Twelve spin-½ fermions on Haldane's sphere at 2l = 11 with Gaussian repulsion in the n = 1 level, total spin 0

N = 12 spin-½ fermions share the 12 orbitals of one Landau level on a sphere, a finite shell with l = 11/2. That is the value 2l = N − 1 of the ferromagnetic ν = 1 state. With n_m the number of pairs of angular momentum 2l − m (spin triplets for odd m, singlets otherwise), and Haldane's pseudopotentials V_m as coefficients,
H = 0.785 n₀ + 0.727 n₁ + 0.675 n₂ + 0.63 n₃ + 0.591 n₄ + 0.558 n₅ + 0.53 n₆ + 0.507 n₇ + 0.489 n₈ + 0.476 n₉ + 0.467 n₁₀ + 0.462 n₁₁.
These are the rounded values for exp(−r²/18) in the n = 1 Landau level, with r the chord in magnetic lengths ℓ and radius √(9/2). There is no neutralizing background. Bound the lowest energy E with total spin S = 0.

After allowing for any numerical error, bounds are rounded outwards (lower ones down, upper ones up), and the certificate's constant down. Gaps come from the printed numbers, and the shares of the excess are rounded to sum to 100%.

The 12 numbers n_m ≥ 0 sum to 66, of which S(S + 1)/2 + 3N(N − 2)/8 = 45 are triplets. Spread evenly over the pair states they give 41.2753, the mean energy of all 226,512 states with S = S_z = 0. The best S = 0 vector in 37,834 occupation states (38 s) gives E ≤ 40.6344. Gaps to the upper bound are given as shares of the 0.6409 gained below that mean.

Minimizing ⟨H⟩ over mean n_m, under conditions that every state obeys, bounds E from below. The rank-k density multipole has the square G_k = 12 + 2 Σ R_k(m) n_m ≥ 0, where the 6j symbol in R_k(m) = 12(−1)^m{11/2 11/2 11−m; 11/2 11/2 k} makes it a polynomial in x = (11 − m)(12 − m)/71.5 − 1: R₁ = x, R₂ = (429 x² + 6 x − 143)/280. The spin density gives G′_k = 36 + 2 (Σ_triplet − 3 Σ_singlet) R_k n_m ≥ 0.
With G₁ alone, the minimum 40.4586 has n₃ = 40.8, n₄ = 21 and n₅ = 4.2, where R₁ ≈ 0.007, −0.217, −0.413 and G₁ = 0.
With G₁ and G₂ alone, the minimum 40.6146 has n₀ = 62/15, n₂ = 253/15, n₃ ≈ 30.92 and n₁₁ ≈ 14.08, where R₂ ≈ 0.604, −0.403, −0.510, 1.000 and G₁ = G₂ = 0.
With G₁, …, G₃ alone, the minimum 40.6161 has n₀ ≈ 8.97, n₃ ≈ 33.73, n₄ = 385/32, n₇ ≈ 0.185 and n₁₁ = 133/12, where R₃ ≈ 0.363, −0.049, 0.287, 0.176, −1.000 and G₁ = G₂ = G₃ = 0.
With G₁, …, G₅ alone, the minimum 40.6165 has n₀ ≈ 8.72, n₂ ≈ 1.56, n₃ ≈ 32.79, n₄ ≈ 10.71, n₇ ≈ 1.87 and n₁₁ ≈ 10.34, where R₅ ≈ 0.075, 0.386, 0.168, −0.293, 0.390, −1.000 and G₁ = G₂ = G₃ = G₅ = 0.
Each row gives the bound, and the multipole that its minimum violates most (relative to its constant term), both from unrounded n_m.
conditions | E ≥ | gap | worst multipole | time
G_k, k ≤ 1 | 40.4586 | 27% | G₂ = −50 | <1 ms
G_k, k ≤ 2 | 40.6146 | 3.1% | G₇ = −33 | 1 ms
G_k, k ≤ 3 | 40.6161 | 2.9% | G₇ = −31 | 1 ms
G_k, k ≤ 4 | 40.6161 | 2.9% | G₇ = −31 | 2 ms
G_k, k ≤ 5 | 40.6165 | 2.8% | G₇ = −30 | 2 ms
G_k, k ≤ 6 | 40.6165 | 2.8% | G₇ = −30 | 2 ms
G_k, k ≤ 8 | 40.6230 | 1.8% | G₉ = −20 | 3 ms
G_k, k ≤ 10 | 40.6237 | 1.7% | G′₁ = −43 | 3 ms
G_k, k ≤ 11 | 40.6240 | 1.6% | G′₁ = −57 | 3 ms
all G_k, G′_k | 40.6253 | 1.4% | all ≥ 0 | 9 ms
Onsager's choice, subtracting the potential's own multipole expansion, gives 40.5941 (gap 6.3%).

A rounded certificate for the full linear program subtracts
0.08818 G₁ + 0.0033 G₂ + 0.00002 G₆ + 0.0002 G₇ + 0.00002 G₉ + 0.00005 G′₁ + 0.00001 G′₂ + 0.00008 G′₇ + 0.0003 (triplets − 45)
from H, leaving the constant −1.092180 and pair energies ≥ 0.632072. So E ≥ 66·0.632072 − 1.092180 ≥ 40.6245. The best trial state's excess of 0.0099 over that sits, by unrounded values, in G₂ (57%), G′₇ (10%), G₇ (9%), n₇ (7%) and G′₁ (4%), with the other 13% in smaller terms. The unrounded certificate, which isn't printed, proves the stronger 40.6253.

For cubic O, O†O + OO† has no three-body part, so it constrains the n_m too. Its positivity for O = a†a†a† (T1: 28 blocks up to 4×4, 60 ms) gives 40.6267 (gap 1.2%). Adding O = a†a†a (T2: 33 blocks up to 12×12, 0.1 s) gives 40.6311 (gap 0.51%). In all, 40.6311 ≤ E ≤ 40.6344, with the lower bound from the run with T2, whose own certificate isn't printed.

The mean n_m for m ≤ 9 at each optimum, and the structure factor from all the unrounded n_m (uncertified):
m | x | spread evenly | linear program | + T1, T2 | best trial
0 | 0.85 | 6.19 | 8.40 | 5.43 | 5.91
1 | 0.54 | 14.32 | 3.06 | 8.04 | 7.87
2 | 0.26 | 5.12 | 1.60 | 6.86 | 6.15
3 | 0.01 | 11.59 | 25.61 | 17.37 | 17.52
4 | −0.22 | 4.04 | 7.59 | 4.01 | 3.91
5 | −0.41 | 8.86 | 8.69 | 8.74 | 9.10
6 | −0.58 | 2.96 | 0 | 2.15 | 2.26
7 | −0.72 | 6.14 | 0 | 6.01 | 5.71
8 | −0.83 | 1.88 | 3.12 | 1.69 | 1.81
9 | −0.92 | 3.41 | 4.68 | 3.78 | 3.93
G_k/12 for k = 1, …, 11, linear program: 0, 0, 0.96, 3.58, 0.59, 0, 0, 0.21, 0, 1.42, 0.23.
+ T1, T2: 0.00, 0.06, 0.66, 1.61, 1.12, 0.62, 0.33, 0.44, 0.45, 0.58, 0.48.
Best trial: 0.00, 0.14, 0.77, 1.64, 1.08, 0.57, 0.35, 0.34, 0.47, 0.57, 0.52.

The same conditions, spin by spin:
S | E ≥ | E ≤
0 | 40.6311 | 40.6344
1 | 40.6313 | 40.6347
2 | 40.6318 | 40.6347
3 | 40.6325 | 40.6354
4 | 40.6334 | 40.6357
5 | 40.6346 | 40.6408
6 | 40.6359 | 40.6361
The ground state must have S ≤ 4. A Zeeman term −B S_z forces S = 6 when B > 0.0015, and can't when 0 ≤ B < 0.0003.